15 spin-polarized electrons on Haldane's sphere at 2l = 22 with V₁ repulsion

N = 15 spin-polarized electrons share the 23 orbitals of one Landau level on a sphere, a finite shell with l = 11. That is the value 2l = (5/3) N − 3 of the Read–Rezayi ν = 3/5 state. With n_m the number of pairs of angular momentum 2l − m (m odd), and Haldane's pseudopotentials V_m as coefficients,
H = n₁.
Bound the ground-state energy E.

Bounds are rounded outwards (lower ones down, upper ones up), and the certificate's constant down. Gaps come from the printed numbers.

The 11 numbers n_m ≥ 0 sum to 105. Spread evenly over the pair states they give 17.8458, the mean energy of all 490,314 states. The occupations 11000111111110000111110 of the L_z orbitals give E ≤ 14.9420. An unrestricted determinant (0.2 s) gives E ≤ 14.3279. The best vector in 12,346 occupation states (1 s) gives E ≤ 13.0870. Gaps to the best upper bound are given as shares of the 4.7588 gained below that mean.

Minimizing ⟨H⟩ over mean n_m, under conditions that every state obeys, bounds E from below. The rank-k density multipole has the square G_k = 15 + 2 Σ R_k(m) n_m ≥ 0, where the 6j symbol in R_k(m) = 23(−1)^m{11 11 22−m; 11 11 k} makes it a polynomial in x = (22 − m)(23 − m)/264 − 1: R₁ = x, R₂ = (264 x² + x − 88)/175. The eight holes form h_m = n_m − (7/23) w_m ≥ 0 pairs in a channel of w_m states, so n₁ ≥ 301/23, n₃ ≥ 273/23, n₅ ≥ 245/23 and so on.
The G_k with k ≤ 2 leave the bound at the trivial 0.
With G₁, …, G₃ alone, the minimum 0.5546 has n₁ ≈ 0.55468, n₃ ≈ 53.29, n₁₁ = 15 and n₁₃ ≈ 36.16, where R₃ ≈ −0.054, −0.455, 0.443, 0.281 and G₁ = G₂ = G₃ = 0. Dually, with rounded multipliers, every V_m ≥ 0.1714 + 0.7577 R₁ + 0.8537 R₂ + 0.7160 R₃, and Σ R_k n_m ≥ −7.5, so E ≥ 105·0.1714 − 7.5·2.3274 ≥ 0.5415.
With G₁, …, G₄ alone, the minimum 6.9187 has n₁ ≈ 6.91877, n₃ ≈ 39.38, n₉ ≈ 22.71, n₁₁ ≈ 25.96 and n₂₁ ≈ 10.03, where R₄ ≈ −0.341, −0.220, 0.070, −0.283, 0.924 and G₁ = G₂ = G₃ = G₄ = 0. Dually, again with rounded multipliers, every V_m ≥ 0.2583 + 0.7503 R₁ + 0.9178 R₂ + 0.7238 R₃ + 0.3031 R₄, so E ≥ 105·0.2583 − 7.5·2.6950 ≥ 6.9090.
With G₁, …, G₅ alone, the minimum 7.7986 has n₁ ≈ 7.7986, n₃ ≈ 36.88, n₇ ≈ 0.0487, n₉ ≈ 40.65, n₁₅ ≈ 4.79 and n₁₇ ≈ 14.83, where R₅ ≈ −0.463, 0.173, −0.139, −0.354, 0.423, 0.143 and G₁ = G₂ = G₃ = G₄ = G₅ = 0.
With G₁, …, G₈ alone, the minimum 7.9086 has n₁ ≈ 7.90867, n₃ ≈ 36.41, n₇ ≈ 2.78, n₉ ≈ 36.57, n₁₅ ≈ 15.36, n₁₇ ≈ 1.96 and n₂₁ ≈ 4.02, where R₈ ≈ −0.225, −0.060, 0.271, −0.217, 0.099, −0.402, 0.727 and G₁ = G₂ = G₃ = G₄ = G₅ = G₈ = 0.
Each row gives the bound, and the multipole that its minimum violates most, both from unrounded n_m.
conditions | E ≥ | gap | worst multipole | time
G_k, k ≤ 2 | 0.0000 | 275% | G₃ = −80 | <1 ms
G_k, k ≤ 3 | 0.5546 | 263% | G₄ = −49 | <1 ms
G_k, k ≤ 4 | 6.9187 | 130% | G₁₁ = −26 | <1 ms
G_k, k ≤ 5 | 7.7986 | 111% | G₈ = −22 | <1 ms
G_k, k ≤ 6 | 7.7986 | 111% | G₈ = −22 | <1 ms
G_k, k ≤ 8 | 7.9086 | 109% | G₉ = −33 | 2 ms
G_k, k ≤ 10 | 8.4747 | 97% | G₁₁ = −20 | 2 ms
G_k, k ≤ 12 | 9.4068 | 77% | G₁₃ = −7.7 | 2 ms
G_k, k ≤ 16 | 9.6992 | 71% | G₂₀ = −1.9 | 3 ms
G_k, k ≤ 20 | 9.7118 | 71% | all ≥ 0 | 3 ms
all G_k, holes | 13.0869 | 0.0021% | all ≥ 0 | 9 ms

A rounded certificate for the full linear program subtracts
h₁
from H, leaving the constant 13.0869565 and pair energies ≥ 0.0000000. So E ≥ 0 + 13.0869565 ≥ 13.0869.

In all, 13.0869 ≤ E ≤ 13.0870.

The mean n_m for m ≤ 19 at each optimum, and the structure factor from all the unrounded n_m (uncertified):
m | x | spread evenly | linear program | best trial
1 | 0.75 | 17.85 | 13.09 | 13.09
3 | 0.44 | 16.19 | 21.25 | 19.37
5 | 0.16 | 14.53 | 16.02 | 15.35
7 | −0.09 | 12.87 | 9.43 | 12.69
9 | −0.31 | 11.21 | 8.22 | 11.26
11 | −0.50 | 9.55 | 10.06 | 9.76
13 | −0.66 | 7.89 | 13.77 | 8.13
15 | −0.79 | 6.23 | 4.57 | 6.42
17 | −0.89 | 4.57 | 3.35 | 4.69
19 | −0.95 | 2.91 | 2.45 | 2.97
G_k/15 for k = 1, …, 12, linear program: 0, 0.33, 0, 0.13, 0.97, 1.30, 0, 0.85, 0.22, 0.18, 0.30, 0.17.
Best trial: 0.01, 0.04, 0.18, 0.49, 0.78, 0.79, 0.63, 0.47, 0.35, 0.29, 0.26, 0.26.

With the same H and other fluxes:
2l | E ≥ | E ≤
20 | 16.7142 | 16.7143
21 | 14.9090 | 14.9091
22 | 13.0869 | 13.0870
23 | 11.2500 | 11.7938
The cusp E(21) + E(23) − 2E(22) lies between −0.0150 and 0.5291, which leaves its sign open.